Temple and Schur bounds for Fe₄ as a sulfide-bridged chain

Sites 1, 3, 4 are Fe²⁺ (s = 2); site 2 is Fe³⁺ (s = 5/2). H = Σ J Sᵢ·Sⱼ over 3 bonds (model values, cm⁻¹):
J = 250 on 1–2
J = 220 on 2–3
J = 40 on 3–4
Bound E(S), the lowest energy of total spin S, and find the ground state's spin.

Bounds are rounded outwards (lower ones down, upper ones up), and the squared elements w and the terms of Schur's sum are rounded up. Errors and differences come from the printed numbers.

With S(…) summing spins, H is H₀ = 220 S(1,3)·S₂ plus V = 30 S₁·S₂ + 40 S₃·S₄. If S(1,3) and S(1,2,3) have spins a and b, H₀ has Kambe's levels ε = −110 a(a+1) + 110 b(b+1) − 962.5. Piece by piece,
  30 S₁·S₂ ≥ −30×2×(5/2 + 1) = −210
  40 S₃·S₄ ≥ −40×2×(2 + 1) = −240
So V ≥ −210 − 240 = −450.

By Weyl, a sector's nth level is at least its nth ε − 450; ρ is this bound for n = 2. Its first Kambe state has ⟨H⟩ = η ≥ E, where each bond of V adds J × projection factors × the dot product of the groups it joins. V's squared elements w to other states follow from 6j symbols, and only nonzero ones are listed. Temple gives E ≥ η − Σw/(ρ − η) if η < ρ. The Schur complement gives E ≥ L if L < ρ and Σ w/(ε − 450 − L) ≤ η − L.

S = 1/2, 9 multiplets: (a, b) = (4, 3/2) at ε = −2750, (4, 5/2) at −2200, (3, 3/2) at −1870, (3, 5/2) at −1320, …
  η = −2750 + 30×(1/2)×(−25/2) + 40×(−9/2) = −3117.5, and ρ = −2650.
  To (4, 5/2) at −2200: w = 40²×1/2 = 800
  To (3, 3/2) at −1870: w = (5×30 + 6×40)²×27/560 < 7334
  To (3, 5/2) at −1320: w = 40²×1/70 < 22.86
  Temple: E ≥ −3117.5 − 8156.86/467.5 ≥ −3134.95.
  Schur: L = −3128.27 works, as 800/478.27 + 7334/808.27 + 22.86/1358.27 ≤ 1.673 + 9.074 + 0.017 = 10.764 ≤ 10.77.

S = 3/2, 15 multiplets: (a, b) = (4, 3/2) at ε = −2750, (3, 1/2) at −2200, (4, 5/2) at −2200, (3, 3/2) at −1870, …
  η = −2750 + 30×(1/2)×(−25/2) + 40×(−3) = −3057.5, and ρ = −2650.
  To (3, 1/2) at −2200: w = 40²×27/14 < 3085.8
  To (4, 5/2) at −2200: w = 40²×7/4 = 2800
  To (3, 3/2) at −1870: w = (5×30 + 4×40)²×27/560 < 4633.4
  To (3, 5/2) at −1320: w = 40²×1/20 = 80
  Temple: E ≥ −3057.5 − 10599.2/407.5 ≥ −3083.52.
  Schur: L = −3077.45 works, as 3085.8/427.45 + 2800/427.45 + 4633.4/757.45 + 80/1307.45 ≤ 7.2191 + 6.5505 + 6.1172 + 0.0612 = 19.948 ≤ 19.95.

S = 5/2, 18 multiplets: (a, b) = (4, 3/2) at ε = −2750, (3, 1/2) at −2200, (4, 5/2) at −2200, (3, 3/2) at −1870, …
  η = −2750 + 30×(1/2)×(−25/2) + 40×(−1/2) = −2957.5, and ρ = −2650.
  To (3, 1/2) at −2200: w = 40²×3 = 4800
  To (4, 5/2) at −2200: w = 40²×3 = 4800
  To (3, 3/2) at −1870: w = (15×30 + 2×40)²×3/560 < 1505
  To (3, 5/2) at −1320: w = 40²×3/35 < 137.2
  Temple: E ≥ −2957.5 − 11242.2/307.5 ≥ −2994.06.
  Schur: L = −2988.25 works, as 4800/338.25 + 4800/338.25 + 1505/668.25 + 137.2/1218.25 ≤ 14.191 + 14.191 + 2.253 + 0.113 = 30.748 ≤ 30.75.

S = 7/2, 18 multiplets: (a, b) = (4, 3/2) at ε = −2750, (4, 5/2) at −2200, (3, 3/2) at −1870, (4, 7/2) at −1430, …
  η = −2750 + 30×(1/2)×(−25/2) + 40×3 = −2817.5, and ρ = −2650.
  To (4, 5/2) at −2200: w = 40²×3 = 4800
  To (3, 3/2) at −1870: w = (5×30 − 4×40)²×27/560 < 4.822
  To (3, 5/2) at −1320: w = 40²×3/35 < 137.2
  Temple: E ≥ −2817.5 − 4942.022/167.5 ≥ −2847.01.
  Schur: L = −2842.57 works, as 4800/192.57 + 4.822/522.57 + 137.2/1072.57 ≤ 24.927 + 0.01 + 0.128 = 25.065 ≤ 25.07.

Diagonalization certifies −3125.8081 ≤ E(1/2) ≤ −3125.8080. Errors from that upper end, relative to η − E ≈ −3117.5 + 3125.808 = 8.308, with Schur and Ritz keeping the lowest Kambe states exactly:
  Weyl: ≥ −3200 (893%)
  Temple: ≥ −3134.95 (110%)
  1 state: ≥ −3128.27 (30%), ≤ −3117.5 (100%)
  2 states: ≥ −3127.71 (23%), ≤ −3118.81 (84%)
  3 states: ≥ −3125.845 (0.45%), ≤ −3125.64 (2.0%)
  5 states: ≥ −3125.8087 (<0.01%), ≤ −3125.8052 (0.034%)
Second-order perturbation theory, −3117.5 − 800/550 − 7334/880 − 22.86/1430 ≈ −3127.30, is too low by 18% of η − E.

For other spins Weyl gives E(9/2) ≥ −2650 from (4, 5/2), E(11/2) ≥ −1880 from (4, 7/2), E(13/2) ≥ −890 from (4, 9/2), and no less for the rest. So S = 1/2 is lowest, by between −3077.45 + 3125.808 = 48.358 and −3057.5 + 3125.8081 = 68.3081 cm⁻¹.